A Delsarte–Yudin test of orthogonal simplices with 2, 2 and 2 vertices as a ground state of 1/(r² + 1) on S²

N = 6 classical particles lie on the unit sphere in ℝ³, and r is the chord between two. The energy E sums 1/(r² + 1) over all 15 pairs, and E₀ is its minimum. The candidate is the vertices of regular simplices of 2, 2 and 2 points, centred at 0 in mutually orthogonal subspaces.

Bounds are rounded outwards (lower ones down, upper ones up).

The simplices contain 3 pairs with inner product −1, and the other 12 pairs are orthogonal.

With t = x·y = 1 − r²/2, a pair has f(t) = 1/(3 − 2t). The zonal polynomials of S² are P₁ = t, P₂ = (3t² − 1)/2, P₃ = (5t³ − 3t)/2, P₄ = (35t⁴ − 30t² + 3)/8, … Decimals are calculated from unrounded values, and then rounded.
t | partners n | f | P₂ | P₃ | P₄
−1 | 1 | 1/5 | 1 | −1 | 1
0 | 4 | 1/3 | −1/2 | 0 | 3/8
So E/N = ½ Σ n f = 23/30. The candidate's structure factors S_k = 1 + Σ n P_k are S₁ = 0, S₂ = 0, S₃ = 0, S₄ = 7/2, so it's a 3-design. Any configuration's S_k are sums of squares, and for h = Σ c_k P_k,
2E/N = 6c₀ − h(1) + Σ n (f − h) + Σ_(k≥1) c_k S_k.
A bound needs h ≤ f and c₁, c₂, … ≥ 0.

Equality needs h to touch f at each of the candidate's values of t, tangentially except at −1. That takes degree 2, which the design's strength covers. The divided differences of f at −1, 0, 0 are
order 0: 1/5, 1/3, 1/3
order 1: 2/15, 2/9
order 2: 4/45
Newton's products expand as
t + 1 = 1 + P₁
(t + 1)t = 1/3 + P₁ + (2/3) P₂
So h = 49/135 + (2/9) P₁ + (8/135) P₂. The slack f − h = (4/45)(t + 1)t²/(3/2 − t) is nonnegative on [−1, 1).

Hence E₀/N ≥ (6c₀ − h(1))/2 = (6 × 49/135 − 29/45)/2. Both slack sums vanish exactly on the candidate, so it is a ground state, and 0.766666 ≤ E₀/N ≤ 0.766667.

Lower degrees give 0.735 (degree 1, contacts at −0.2).